Overlapping pair projectors on a graph of six sites and seven bonds

Each site has d states, and Pᵢⱼ projects two sites on the pair state (i,j) = Σₖ|kk⟩/√d. Enclose the lowest eigenvalue E₀ of
  (a) H = −P₁₂ − P₁₃ − P₂₄ − P₃₅ − P₄₅ − P₄₆ − P₅₆, with d = 5
  (b) H = −4P₁₂ − 4P₁₃ − P₂₄ − P₃₅ − P₄₅ − P₄₆ − P₅₆, with d = 3
  (c) H = −P₁₂ − P₁₃ − P₂₄ − P₃₅ − P₄₅ − P₄₆ − P₅₆, with d = 4

Bounds, including intermediate ones, are rounded outwards (lower ones down, upper ones up). Percentages come from the rounded numbers as printed.

(a) Giving each term its own lowest eigenvalue, E₀ ≥ −7. Two projectors that share a site obey PP′P = P/d², so their ranges overlap by 1/d. Divide each bond's coupling into weights w for its two ends. Around one site, Σ wP is then at most the top eigenvalue of the Gram matrix with diagonal w and other entries √(ww′)/d. That matrix is diagonal plus rank one, so a number λ, no less than any w, is at least that eigenvalue if Σ w/(dλ − (d − 1)w) ≤ 1. Split −H into the left sides of
  P₁₂ + P₁₃ ≤ 1.2, as 1/2 + 1/2 = 1
  P₂₄ + (1/2)P₄₅ + P₄₆ ≤ 1.26, as 1/2.3 + 0.5/4.3 + 1/2.3 ≤ 0.9859
  P₃₅ + (1/2)P₄₅ + P₅₆ ≤ 1.26, as 1/2.3 + 0.5/4.3 + 1/2.3 ≤ 0.9859
So E₀ ≥ −3.72.

For an upper bound, take 3a + 2b + c with a = (1,2)(3,5)(4,6), b = (1,3)(2,4)(5,6), c = (1,2)(3,4)(5,6). Two such products, drawn together, form loops, and overlap by d^(loops − pairs). Pᵢⱼ multiplies that by 1 if i and j are an odd number of steps apart on a loop, by 1/d if an even number, and by 1/d² if on different loops. So
  ⟨a|H|a⟩ = −(3 + 4/25) = −79/25
  ⟨a|b⟩ = 1/25, ⟨a|H|b⟩ = −(1/25)(6 + 1/5) = −31/125
  ⟨a|c⟩ = 1/5, ⟨a|H|c⟩ = −(1/5)(4 + 1/5 + 2/25) = −107/125
  ⟨b|H|b⟩ = −(3 + 4/25) = −79/25
  ⟨b|c⟩ = 1/5, ⟨b|H|c⟩ = −(1/5)(4 + 3/25) = −103/125
  ⟨c|H|c⟩ = −(2 + 5/25) = −11/5
and ⟨H⟩ = [9·(−79/25) + 12·(−31/125) + 6·(−107/125) + 4·(−79/25) + 4·(−103/125) − 11/5]/[9 + 12·(1/25) + 6·(1/5) + 4 + 4·(1/5) + 1] = −1709/515 ≤ −3.3184.

Hence −3.72 ≤ E₀ ≤ −3.3184, a gap of 13% of the trial energy's depth below the spectrum's mean (at −7/25).

(b) Term by term, E₀ ≥ −13. Split −H into the left sides of
  4P₁₂ + 4P₁₃ ≤ 16/3, as 4/8 + 4/8 = 1
  P₂₄ + (1/2)P₄₅ + P₄₆ ≤ 1.46, as 1/2.38 + 0.5/3.38 + 1/2.38 ≤ 0.9883
  P₃₅ + (1/2)P₄₅ + P₅₆ ≤ 1.46, as 1/2.38 + 0.5/3.38 + 1/2.38 ≤ 0.9883
So E₀ ≥ −619/75 ≥ −8.2534.

For an upper bound, take 2a + b + c with a = (1,2)(3,5)(4,6), b = (1,3)(2,5)(4,6), c = (1,3)(2,4)(5,6). So
  ⟨a|H|a⟩ = −(6 + 7/9) = −61/9
  ⟨a|b⟩ = 1/3, ⟨a|H|b⟩ = −(1/3)(10 + 3/9) = −31/9
  ⟨a|c⟩ = 1/9, ⟨a|H|c⟩ = −(1/9)(12 + 1/3) = −37/27
  ⟨b|H|b⟩ = −(5 + 8/9) = −53/9
  ⟨b|c⟩ = 1/3, ⟨b|H|c⟩ = −(1/3)(7 + 1/3 + 5/9) = −71/27
  ⟨c|H|c⟩ = −(6 + 7/9) = −61/9
and ⟨H⟩ = [4·(−61/9) + 4·(−31/9) + 4·(−37/27) − 53/9 + 2·(−71/27) − 61/9]/[4 + 4·(1/3) + 4·(1/9) + 1 + 2·(1/3) + 1] = −434/57 ≤ −7.6140.

Hence −8.2534 ≤ E₀ ≤ −7.6140, a gap of 10% of the trial energy's depth below the spectrum's mean (at −13/9). Numerically (uncertified) E₀ ≈ −7.9058, so the lower bound has 54% of the slack.

(c) Term by term, E₀ ≥ −7. Split −H into the left sides of
  P₁₂ + P₁₃ ≤ 1.25, as 1/2 + 1/2 = 1
  P₂₄ + (1/2)P₄₅ + P₄₆ ≤ 1.33, as 1/2.32 + 0.5/3.82 + 1/2.32 ≤ 0.9930
  P₃₅ + (1/2)P₄₅ + P₅₆ ≤ 1.33, as 1/2.32 + 0.5/3.82 + 1/2.32 ≤ 0.9930
So E₀ ≥ −3.91.

For an upper bound, take 2a + 2b + c with a = (1,2)(3,5)(4,6), b = (1,3)(2,4)(5,6), c = (1,2)(3,4)(5,6). So
  ⟨a|H|a⟩ = −(3 + 4/16) = −13/4
  ⟨a|b⟩ = 1/16, ⟨a|H|b⟩ = −(1/16)(6 + 1/4) = −25/64
  ⟨a|c⟩ = 1/4, ⟨a|H|c⟩ = −(1/4)(4 + 1/4 + 2/16) = −35/32
  ⟨b|H|b⟩ = −(3 + 4/16) = −13/4
  ⟨b|c⟩ = 1/4, ⟨b|H|c⟩ = −(1/4)(4 + 3/16) = −67/64
  ⟨c|H|c⟩ = −(2 + 5/16) = −37/16
and ⟨H⟩ = [4·(−13/4) + 8·(−25/64) + 4·(−35/32) + 4·(−13/4) + 4·(−67/64) − 37/16]/[4 + 8·(1/16) + 4·(1/4) + 4 + 4·(1/4) + 1] = −80/23 ≤ −3.4782.

Hence −3.91 ≤ E₀ ≤ −3.4782, a gap of 14% of the trial energy's depth below the spectrum's mean (at −7/16). Numerically E₀ ≈ −3.6464, so the lower bound has 61% of the slack.